Certified bond orders and spin densities of a C₈H₈ non-Kekulé diradical with one pentagon in the Hubbard model

The molecule is C₈H₈, with the SMILES [CH2]C([CH2])=C1C=CC=C1. Its eight carbons, numbered in that order, have one π orbital each, and the eight bonds are 1–2–3, 4–5–6–7–8, 2–4 and 4–8. The Hamiltonian is H = −t Σ hᵢⱼ + U Σ nᵢ↑nᵢ↓, where hᵢⱼ = Σσ (c†ᵢσ cⱼσ + h.c.) hops along a bond. Here t = 1 and U = 4, so energies are in units of t.

Consider the lowest state of this finite lattice model with eight π electrons and total spin S = Sᶻ = 1, or the equal mixture if there are several. We bound its expectation values of 12 local operators X, such as h₅₆, Sᶻ₁, n₁↑n₁↓ and S₅·S₆. A bond's order is ⟨hᵢⱼ⟩/2.

Bounds are rounded outwards (lower ones down, upper ones up, after a tiny safety margin that can shift even round values). Ratios and percentages come from the printed numbers.

The Hückel levels are −2.211, −1.505, −0.618, −0.504, 0, 1.155, 1.618 and 2.064, so eight free electrons close a shell below a gap of 0.504. Atom by atom, the frontier orbitals are (0.31, 0.16, 0.31, −0.55, −0.22, 0.44, 0.44, −0.22) at −0.504 and (0.71, 0, −0.71, 0, 0, 0, 0, 0) at 0. A Lanczos vector of spin 1 over 3136 determinants shows that the lowest triplet has ⟨H⟩ ≤ −4.1944, against −3.3573 for the best determinant found, a correlation energy of 0.8371. So that triplet's ⟨X⟩ lies between the least and greatest values over all moments that obey its ceiling on ⟨H⟩, make ⟨A†B⟩ a positive semidefinite matrix, and have ⟨A†Z⟩ = 0 for Z = Σnᵢ − 8 and the total Sᶻ − 1 and S⁺. They are also invariant under the four permutations of the atoms that preserve H. A and B run over 1, cᵢσ, nᵢ, nᵢ↑nᵢ↓, cᵢ↑cᵢ↓ and the spins Sᵢ and the families below, together with adjoints, spin-rotated images and i ↔ j.

level | added | moments | ⟨H⟩ ≥ | room under the ceiling | room/correlation energy | seconds for all X
1 | nᵢ↓cᵢ↑ on the 8 atoms | 266 | −4.8679 | 0.6735 | 80% | 5.1
2 | Sᶻᵢcⱼ↑ + S⁻ᵢcⱼ↓ on the 8 bonds | 526 | −4.4887 | 0.2943 | 35% | 15
3 | Sᶻᵢcₖ↑ + S⁻ᵢcₖ↓ on the 10 pairs i, k two bonds apart; c†ᵢσ cⱼσ′ and cᵢσ cⱼσ′ on the 8 bonds; nᵢcⱼ↑ on the 8 bonds | 1776 | −4.3449 | 0.1505 | 18% | 250
4 | stationarity conditions, ⟨[H, A†B]⟩ = 0, true of any eigenstate, for A and B of the form cᵢ↑ or nᵢ↓cᵢ↑ | 1826 | −4.3391 | 0.1447 | 17% | 250

Each end of each interval on ⟨X⟩ has its own verified certificate.

X | free electrons | level 1 | level 2 | level 3 | level 4 | symmetry-averaged trial state
h₁₂ | 1.214 | [0.12, 1.39] | [0.44, 1.29] | [0.584, 1.202] | [0.685, 1.051] | 0.940
h₂₄ | 0.898 | [−0.21, 1.67] | [0.11, 1.44] | [0.284, 1.290] | [0.386, 1.143] | 0.799
h₄₅ | 0.965 | [0.14, 1.35] | [0.34, 1.23] | [0.436, 1.126] | [0.509, 1.058] | 0.685
h₅₆ | 1.516 | [0.19, 1.68] | [0.38, 1.56] | [0.489, 1.483] | [0.541, 1.369] | 1.260
h₆₇ | 0.883 | [−0.17, 1.83] | [0.11, 1.64] | [0.207, 1.472] | [0.278, 1.360] | 0.533
h₅₆ − h₆₇ | 0.633 | [−1.45, 1.51] | [−1.13, 1.22] | [−0.902, 1.112] | [−0.790, 0.974] | 0.727
Sᶻ₁ | 0.299 | [−0.17, 0.50] | [0.06, 0.48] | [0.172, 0.448] | [0.187, 0.423] | 0.371
Sᶻ₂ | 0.013 | [−0.31, 0.44] | [−0.29, 0.28] | [−0.244, 0.136] | [−0.208, 0.084] | −0.156
n₁↑n₁↓ | 0.130 | [−0.01, 0.24] | [0.002, 0.160] | [0.011, 0.124] | [0.033, 0.088] | 0.052
n₂↑n₂↓ | 0.234 | [−0.01, 0.46] | [0.01, 0.31] | [0.034, 0.242] | [0.089, 0.172] | 0.118
S₅·S₆ | −0.212 | [−0.71, 0.71] | [−0.61, 0.02] | [−0.578, −0.051] | [−0.549, −0.056] | −0.488
S₆·S₇ | −0.059 | [−0.73, 0.73] | [−0.64, 0.17] | [−0.573, 0.109] | [−0.544, 0.102] | −0.062

Level 3 proves that the interaction lowers ⟨n₁↑n₁↓⟩. No level proves that bond 5–6 has a higher order than 6–7, that the interaction lowers ⟨S₅·S₆⟩ or that the spin density on atom 2 is negative, as in the trial state. Subtracting level 4's intervals of h₅₆ and h₆₇ would give [−0.819, 1.091], 1.08 times as wide as bounding the difference itself. Stationarity narrows the intervals by 5% for S₆·S₇ up to 60% for n₂↑n₂↓.

A worse trial state raises the ceiling. At level 3 the interval for h₆₇ then grows like this:

ceiling raised by | room | interval | width/√room
0 | 0.1505 | [0.207, 1.472] | 3.3
0.2 | 0.3505 | [−0.036, 1.712] | 3.0
0.5 | 0.6505 | [−0.267, 1.875] | 2.7
2 | 2.1505 | [−1.066, 2.001] | 2.1

From the first row to the third, the width goes as the room to the power 0.36.